Rydberg blockade on a 20-site patch of the triangular lattice, at detuning Δ = 2

20 atoms sit on a triangular grid of spacing 1 (dots are empty):
   1   .   2
 .   3   4   5
   6   7   8
 9  10  11  12
  13  14  15
 .  16  17  18
  19   .  20
A radius of 1.3 blockades 39 pairs. No such pair may be doubly excited. In units of half the Rabi frequency, H = −Σ σˣᵢ − Δk on the allowed configurations, where k counts excited atoms and Δ = 2. Bound the lowest energy E₀.

Bounds, including those on Hψ/ψ, ⟨k⟩ and the cliques' levels, are rounded outwards (lower ones down, upper ones up). Widths come from the printed bounds.

Keeping the blockade only inside the cliques {1,3}, {2,4,5}, {6,9,10}, {7,8,11}, {12,15}, {13,14,16}, {17,18,20}, {19} enlarges the space, which can only lower the energy. Each clique is then a superatom whose drive grows as √size, with lowest level −(2 + √(4 + 4×3))/2 = −3, −(2 + √(4 + 4×2))/2 > −2.733 and −(2 + √(4 + 4×1))/2 > −2.415, so E₀ ≥ −5×3 − 2×2.733 − 2.415 = −22.881.

Off-diagonal elements are ≤ 0, so E₀ ≥ min Hψ/ψ for any ψ > 0 (Barta). The N(k) configurations with k excitations leave at most F(k) atoms free to be excited. Take ψ = 1.09ᵏ. Then Hψ/ψ (last column) is lowest for an excited set that leaves the most free:
k | N | such a set | its free atoms | F | −k/1.09 − 2k − 1.09F ≥
0 | 1 | {} | {1…20} | 20 | −21.8
1 | 20 | {1} | {2,4…20} | 18 | −22.54
2 | 151 | {1,19} | {2,4…15,17,18,20} | 16 | −23.28
3 | 556 | {1,2,19} | {6…15,17,18,20} | 13 | −22.93
4 | 1078 | {1,2,19,20} | {6…15} | 10 | −22.57
5 | 1100 | {1,2,6,13,19} | {8,11,12,15,17,18,20} | 7 | −22.22
6 | 545 | {1,2,6,8,13,19} | {15,17,18,20} | 4 | −21.87
7 | 104 | {1,2,7,9,12,14,19} | {18,20} | 2 | −22.61
8 | 5 | {1,2,6,8,13,15,19,20} | {} | 0 | −23.34
So this ψ gives E₀ ≥ −23.34. From above, ψ = 1.7ᵏ weights the rows by N×2.89ᵏ ≈ 1, 57.8, 1261, 13,420, 75,199, 221,759, 317,529, 175,113, 24,331. The unrounded weights give ⟨k⟩ ≥ 5.765, so E₀ ≤ −(2 + 2/1.7)⟨k⟩ ≤ −18.31.

Now let ψ be any function of k. Barta gives E₀ ≥ −22.35 if every ratio r(k) = ψ(k+1)/ψ(k) has F(k)r(k) ≤ 22.35 − 2k − k/r(k−1). Rounding each down:
  r(0) = 22.35/20 → 1.117
  r(1) = (22.35 − 2 − 1/1.117)/18 → 1.08
  r(2) = (22.35 − 4 − 2/1.08)/16 → 1.031
  r(3) = (22.35 − 6 − 3/1.031)/13 → 1.033
  r(4) = (22.35 − 8 − 4/1.033)/10 → 1.047
  r(5) = (22.35 − 10 − 5/1.047)/7 → 1.082
  r(6) = (22.35 − 12 − 6/1.082)/4 → 1.201
  r(7) = (22.35 − 14 − 7/1.201)/2 → 1.26
and finally 22.35 − 16 − 8/1.26 ≈ 0.00079 ≥ 0. This is a tridiagonal eigenproblem with squared off-diagonals (k+1)F(k) = 20, 36, 48, 52, 50, 42, 28, 16. Rayleigh's upper bound replaces F(k) by its mean (k+1)N(k+1)/N(k), giving 20, 2²×151/20 ≈ 30.2, 3²×556/151 ≈ 33.1, 4²×1078/556 ≈ 31.0, 5²×1100/1078 ≈ 25.5, 6²×545/1100 ≈ 17.8, 7²×104/545 ≈ 9.35, 8²×5/104 ≈ 3.08.

Or each excited atom brings its own factor:
atoms | neighbours | factor | true occupation ≈
1, 19 | 1: {3} | 1.88 | 0.84
2, 20 | 2: {4,5} | 1.22 | 0.40
5, 18 | 5: {2,4,8} | 1.22 | 0.38
9 | 9: {6,10,13} | 1.22 | 0.83
12 | 12: {8,11,15} | 1.22 | 0.84
3, 16 | 3: {1,4,6,7} | 0.65 | 0.004
6, 13 | 6: {3,7,9,10} | 1.21 | 0.01
4, 17 | 4: {2,3,5,7,8} | 0.57 | 0.005
8, 15 | 8: {4,5,7,11,12} | 1.22 | 0.003
7, 14 | 7: {3,4,6,8,10,11} | 1.22 | 0.81
10 | 10: {6,7,9,11,13,14} | 0.61 | 0.0004
11 | 11: {7,8,10,12,14,15} | 0.57 | 0.001
Of the 3560 configurations, none is worse than the first of these three:
  {1,19} excited, {2,4…15,17,18,20} free: −4 − 2/1.88 − 10×1.22 − 3×0.57 − 2×1.21 − 0.61 ≥ −22.004
  {1} excited, {2,4…20} free: −2 − 1/1.88 − 10×1.22 − 3×0.57 − 2×1.21 − 0.61 − 0.65 − 1.88 ≥ −22.002
  none excited, all free: −2×1.88 − 10×1.22 − 2×0.65 − 3×0.57 − 2×1.21 − 0.61 ≥ −22.000
So E₀ ≥ −22.004, against −23.34 with one factor.

Barta's and Rayleigh's bounds, each optimized separately, with parameters counted after symmetry and widths relative to the 4.0228 that driving provably gains below −16:
  ψ(k), from the two tridiagonal eigenvalues (8 parameters): [−22.3482, −18.4731], 96.3%
  a factor per excited atom (12 parameters): [−21.9907, −20.0165], 49%
  × a function of k (19 parameters): [−21.1568, −20.0175], 28%
  × a factor per free atom (29 parameters, 0.3 s): [−20.1960, −20.0219], 4.3%
  × pair factors at distance 2 in the blockade graph (55 parameters, 0.7 s): [−20.0998, −20.0222], 1.9%
  eigenvector (all 3560 configurations): [−20.0229, −20.0228]

Eigenvectors also give E₀ ≥ −18.4112 at Δ = 1.75 and −21.6949 at 2.25. By concavity in Δ, the ground state's ⟨k⟩ lies between 4(20.0228 − 18.4112) = 6.4464 and 4(21.6949 − 20.0228) = 6.6884.